Adding strictly correlated electrons to 7 sites of a simple cubic lattice

A finite lattice model has any number of electrons, at most one per site. The sites are A (0,1,0), B (1,1,0), C (2,1,0), D (1,2,0), E (1,0,1), F (2,1,1), G (1,2,1). The softened Coulomb pair energy 300/√(r² + 4) is rounded to w = 134, 122, 113, 106, 100 at squared distances r² = 1, 2, 3, 4, 5. For 0 ≤ x ≤ 0.4 the mean occupations are ρ = A 0.8, B 0.6 + x, C 0.9, D x, E x, F 0.9, G x. A plan is a mixture of configurations (lists of occupied sites) with these means, and V(x) is the least mean repulsion of any plan.

The pair energies are
    B   C   D   E   F   G
A 134 106 122 113 100 113
B     134 134 122 122 122
C         122 113 134 113
D             100 113 134
E                 122 106
F                     122

Lower bounds. For a potential u on the sites, let c be the least of repulsion minus summed u over the 128 configurations. Averaging over a plan gives V(x) ≥ c + Σ u_i ρ_i(x), a line of slope u_B + u_D + u_E + u_G. Each u below is optimal at the stated x, and a configuration that attains c is in brackets.
1. At x = 0, u = (340, 390, 374, 353, 335, 356, 335) has c = 730 − 1460 = −730 (ABCF) and Σuρ = 1163 + 1413x, so V ≥ 433 + 1413x.
2. At x = 0.4, u = (472, 543, 506, 491, 467, 491, 470) has c = 1221 − 2503 = −1282 (ABCDF) and Σuρ = 1600.7 + 1971x, so V ≥ 318.7 + 1971x.
3. Lines 1 and 2 cross at x ≈ 0.20, where u = (457, 512, 487, 479, 448, 481, 470) has c = 1200 − 2407 = −1207 (ABCFG) and Σuρ = 1544 + 1909x, so V ≥ 337 + 1909x.
4. Lines 1 and 3 cross at x ≈ 0.19, where u = (344, 390, 374, 357, 344, 368, 348) has c = 730 − 1476 = −746 (ABCF) and Σuρ = 1177 + 1439x, so V ≥ 431 + 1439x.
5. Lines 2 and 3 cross at x ≈ 0.30, where u = (460, 518, 490, 485, 448, 478, 470) has c = 1200 − 2416 = −1216 (ABCFG) and Σuρ = 1550 + 1921x, so V ≥ 334 + 1921x.
6. Lines 1 and 4 cross at x ≈ 0.08, where u = (340, 390, 374, 353, 341, 362, 341) has c = 730 − 1466 = −736 (ABCF) and Σuρ = 1168.4 + 1425x, so V ≥ 432.4 + 1425x.
7. Lines 2 and 5 cross at x ≈ 0.31, where u = (469, 540, 503, 488, 467, 491, 470) has c = 1176 − 2449 = −1273 (ABCEG) and Σuρ = 1593.8 + 1965x, so V ≥ 320.8 + 1965x.

Upper bounds. At both ends, and wherever the highest line changes, a plan attains it:
x = 0: 0.4 ACF + 0.2 ABCF + 0.2 BCF + 0.1 ABC + 0.1 ABF costs 0.4·340 + 0.2·730 + 0.2·390 + 0.1·374 + 0.1·356 = 433.
Lines 1 and 6, x = 0.6/12 = 0.05: 0.4 ABCF + 0.35 ACF + 0.05 ABF + 0.05 BCE + 0.05 BCF + 0.05 BCG + 0.05 BDF costs 0.4·730 + 0.35·340 + 0.05·356 + 0.05·369 + 0.05·390 + 0.05·369 + 0.05·369 = 503.65.
Lines 6 and 4, x = 1.4/14 = 0.1: 0.5 ABCF + 0.3 ACF + 0.1 BCEG + 0.1 BDF costs 0.5·730 + 0.3·340 + 0.1·710 + 0.1·369 = 574.9.
Lines 4 and 3, x = 94/470 = 0.2: 0.6 ABCF + 0.1 ACDF + 0.1 ACFG + 0.1 BCEG + 0.1 BDEF costs 0.6·730 + 0.1·697 + 0.1·688 + 0.1·710 + 0.1·713 = 718.8.
Lines 3 and 5, x = 3/12 = 0.25: 0.5 ABCF + 0.15 ABCFG + 0.1 ACDF + 0.1 BCEG + 0.1 BDEF + 0.05 ACDEF costs 0.5·730 + 0.15·1200 + 0.1·697 + 0.1·710 + 0.1·713 + 0.05·1145 = 814.25.
Lines 5 and 7, x = 13.2/44 = 0.3: 0.4 ABCF + 0.3 ABCFG + 0.1 ACDEF + 0.1 BCDE + 0.1 BDEF costs 0.4·730 + 0.3·1200 + 0.1·1145 + 0.1·725 + 0.1·713 = 910.3.
Lines 7 and 2, x = 2.1/6 = 0.35: 0.35 ABCFG + 0.3 ABCF + 0.1 ABDEF + 0.1 BCDE + 0.1 BCDEF + 0.05 ACDEF costs 0.35·1200 + 0.3·730 + 0.1·1182 + 0.1·725 + 0.1·1216 + 0.05·1145 = 1008.55.
x = 0.4: 0.3 ABCFG + 0.2 ABCF + 0.2 BCDEF + 0.1 ABCDF + 0.1 ABCEG + 0.1 ABDEF costs 0.3·1200 + 0.2·730 + 0.2·1216 + 0.1·1221 + 0.1·1176 + 0.1·1182 = 1107.1.
Mixing neighbouring plans attains it in between, so V is exact throughout. Its greatest sag below its end-to-end chord is 51.25, and relative to that the largest gap was 11% with 2 lines, 5.9% with 3, 1.1% with 4, 0.63% with 5 and 0.52% with 6.

At a kink two potentials are optimal, so their difference stops a combination of counts n from fluctuating:
x | slope | in every optimal plan
0.05 | 1413 → 1425 | n(EFG) = 1
0.1 | 1425 → 1439 | 7n(G) + 6n(F) + 4n(AD) + 3n(E) = 10, and also n(EF) = 1
0.2 | 1439 → 1909 | 122n(BDG) + 113n(ACF) + 104n(E) = 461, and also n(AE) = 1
0.25 | 1909 → 1921 | 2n(BD) + n(AC) − n(F) = 3, and also n(BCD) = 2
0.3 | 1921 → 1965 | 22n(B) + 19n(E) + 13n(CF) + 9n(A) + 3n(D) = 57, and also n(ABD) = 2
0.35 | 1965 → 1971 | n(ABCD) = 3
For any bias b between 1439 and 1909, V(x) − bx is least at x = 0.2. Of the slope's overall rise of 558, the kink where the total number is sharp carries 470 at x = 0.2 (four electrons).